A ground-state bootstrap for a spin-½ chain with XXX, ZZZ, XZ and ZX terms

Each site n ∈ ℤ has a spin ½, with Pauli matrices Xₙ, Yₙ, Zₙ, and

H = Σₙ [XₙXₙ₊₁Xₙ₊₂ − 2 ZₙZₙ₊₁Zₙ₊₂ − 0.5 (XₙZₙ₊₁ + ZₙXₙ₊₁)].

Without a trial state, bound ⟨XₙZₙ₊₁⟩ and the energy per site, e, in every translation-invariant ground state.

Bounds are rounded outwards (lower ones down, upper ones up). Widths and percentages come from the printed bounds.

A ground state is stationary and no local operator A can lower its energy, so ⟨[H, A]⟩ = 0 and ⟨A†[H, A]⟩ ≥ 0. Here

[H, Xₙ] = 2i(−0.5Xₙ₋₁Yₙ − 0.5YₙXₙ₊₁ − 2Zₙ₋₂Zₙ₋₁Yₙ − 2Zₙ₋₁YₙZₙ₊₁ − 2YₙZₙ₊₁Zₙ₊₂),
[H, Yₙ] = 2i(0.5Xₙ₋₁Xₙ − 0.5Zₙ₋₁Zₙ + 0.5XₙXₙ₊₁ − 0.5ZₙZₙ₊₁ + Xₙ₋₂Xₙ₋₁Zₙ + 2Zₙ₋₂Zₙ₋₁Xₙ + Xₙ₋₁ZₙXₙ₊₁ + 2Zₙ₋₁XₙZₙ₊₁ + 2XₙZₙ₊₁Zₙ₊₂ + ZₙXₙ₊₁Xₙ₊₂),
[H, Zₙ] = 2i(0.5Zₙ₋₁Yₙ + 0.5YₙZₙ₊₁ − Xₙ₋₂Xₙ₋₁Yₙ − Xₙ₋₁YₙXₙ₊₁ − YₙXₙ₊₁Xₙ₊₂).

A semidefinite program over locally translation-invariant density matrices on four spins gives only ⟨XₙZₙ₊₁⟩ ≥ −0.708. Each line adds one equation, or the real part of one inequality, rescaled and with its strings translated to the origin. It was picked for its gain and brevity, from up to 12 violated ones tried at that step. Its value at the previous optimum and the program's new bound follow. Any last steps that gained almost nothing are left out.
- A = X₁X₂ − iY₁Z₂: ⟨Z₁ + 9X₁Z₂ + 3Z₁X₂ + 4Z₁X₃ − 4X₁X₂X₃ − Z₁X₂X₃ + Z₁Y₂Y₃ + 19Z₁Z₂Z₃ − 2X₁X₂Y₃Y₄ − 4Z₁X₂Z₃Z₄ + 2Z₁Z₂X₃X₄⟩ ≥ 0 (was −6.36), and now ⟨XₙZₙ₊₁⟩ ≥ −0.677.
- A = Z₁Y₂: ⟨Z₁ − 4X₁Z₂ − 4Z₁X₃ − Z₁X₂X₃ − Z₁Y₂Y₃ + Z₁Z₂Z₃ + 2X₁X₂Y₃Y₄ − 4Z₁X₂Z₃Z₄ − 2Z₁Z₂X₃X₄⟩ = 0 (was 3.10), and now ⟨XₙZₙ₊₁⟩ ≥ −0.645.
- A = Y₁X₂: ⟨X₁ + 2X₁Z₂ + 2Z₁X₃ + X₁X₂X₃ − Y₁Y₂X₃ − Z₁Z₂X₃ + 2X₁X₂Z₃X₄ − 4Y₁Y₂Z₃Z₄ + 4Z₁Z₂X₃X₄⟩ = 0 (was 1.60), and now ⟨XₙZₙ₊₁⟩ ≥ −0.631.
- A = X₁Y₂ + 2iZ₁Z₂: ⟨2X₁ − 15X₁Z₂ − 9Z₁X₂ − 4Z₁X₃ + 20X₁X₂X₃ + 2Y₁Y₂X₃ − 2Z₁Z₂X₃ − 8Z₁Z₂Z₃ + 4X₁X₂Z₃X₄ + 8Y₁Y₂Z₃Z₄ − 8Z₁Z₂X₃X₄⟩ ≤ 0 (was 1.55), and now ⟨XₙZₙ₊₁⟩ ≥ −0.627.

Starting afresh from ⟨XₙZₙ₊₁⟩ ≤ 0.708:
- A = Z₁Y₂: ⟨Z₁ − 4X₁Z₂ − 4Z₁X₃ − Z₁X₂X₃ − Z₁Y₂Y₃ + Z₁Z₂Z₃ + 2X₁X₂Y₃Y₄ − 4Z₁X₂Z₃Z₄ − 2Z₁Z₂X₃X₄⟩ = 0 (was −2.83), and now ⟨XₙZₙ₊₁⟩ ≤ 0.702.
- A = X₁ − Y₁Y₂: ⟨Z₁ − X₁Z₂ + 3Z₁X₂ − 4Z₁X₃ − 4X₁X₂X₃ + Z₁X₂X₃ + Z₁Y₂Y₃ + 19Z₁Z₂Z₃ − 2X₁X₂Y₃Y₄ + 4Z₁X₂Z₃Z₄ + 2Z₁Z₂X₃X₄⟩ ≥ 0 (was −2.37), and now ⟨XₙZₙ₊₁⟩ ≤ 0.692.
- A = X₁Y₂: ⟨X₁ + 2Z₁X₂ + 2X₁Z₃ + X₁X₂X₃ − X₁Y₂Y₃ − X₁Z₂Z₃ + 4X₁X₂Z₃Z₄ + 2X₁Z₂X₃X₄ − 4Z₁Z₂Y₃Y₄⟩ = 0 (was 0.92), and now ⟨XₙZₙ₊₁⟩ ≤ 0.689.

Starting afresh from e ≤ 2.312:
- A = 2Y₁ − Y₁Z₂: ⟨4X₁ − 11X₁Z₂ − 9Z₁X₂ + 16Z₁Z₂ + 16Z₁Z₃ + 28X₁X₂X₃ + 4X₁Z₂Z₃ + 4Z₁X₂Z₃ − 60Z₁Z₂Z₃ − 8X₁X₂X₃Z₄ + 16Z₁Z₂Z₃Z₄⟩ ≤ 0 (was 106.75), and now e ≤ 0.706.
- A = 2Y₁ + Y₁Z₂: ⟨4X₁ + 11X₁Z₂ + 9Z₁X₂ + 16Z₁Z₂ + 16Z₁Z₃ − 28X₁X₂X₃ + 4X₁Z₂Z₃ + 4Z₁X₂Z₃ + 60Z₁Z₂Z₃ − 8X₁X₂X₃Z₄ + 16Z₁Z₂Z₃Z₄⟩ ≥ 0 (was −39.05), and now e ≤ 0.211.
- A = X₁X₂ − 2Z₁Z₂: ⟨7X₁Z₂ + 7Z₁X₂ − 8X₁X₂X₃ + 4Z₁Z₂Z₃⟩ ≥ 0 (was −8.76), and now e ≤ 0.073.

The state may be averaged over complex conjugation and over the Pauli strings that commute with H, which settles many equations. With the remaining ones that fit the window (for single strings A within it), and the inequalities of all A on k adjacent spins, the bounds are as follows. Widths are those of e, relative to the estimate |e| ≈ 2.17001 from the trial state below.

spins | k | equations | ⟨XₙZₙ₊₁⟩ | e | width / |e| | time
3 | 1 | 1 | −0.703 to 0.708 | −2.346 to 0.204 | 118% | 0.05 s
4 | 2 | 5 | −0.590 to 0.672 | −2.321 to −0.234 | 96% | 0.2 s
5 | 3 | 22 | −0.378 to 0.512 | −2.2766 to −0.640 | 75% | 1 s
6 | 3 | 92 | −0.329 to 0.468 | −2.2764 to −0.642 | 75% | 27 s

A matrix-product state of bond dimension 32 has ⟨XₙZₙ₊₁⟩ = 0.1651 and proves e ≤ −2.17001. On five spins:

conditions | ⟨XₙZₙ₊₁⟩
equations only | −0.628 to 0.631
equations, k = 1 | −0.615 to 0.631
equations, k = 2 | −0.528 to 0.603
equations, k = 3 | −0.378 to 0.512
e ≤ −2.17001 only | −0.106 to 0.275
equations, k = 3, e ≤ −2.17001 | 0.008 to 0.181

The interval from commutators, of width 0.890, is 2.3 times wider than the one from the trial energy, of width 0.381. On five spins positivity alone gives e ≥ −2.2777, and commutators raise that to −2.2766, closing about 1% of its gap to −2.17001. Without a trial state, the best bounds are −0.329 ≤ ⟨XₙZₙ₊₁⟩ ≤ 0.468 and −2.2764 ≤ e ≤ −0.642. They come from the first table's row for six spins. The programs' certificates are not printed.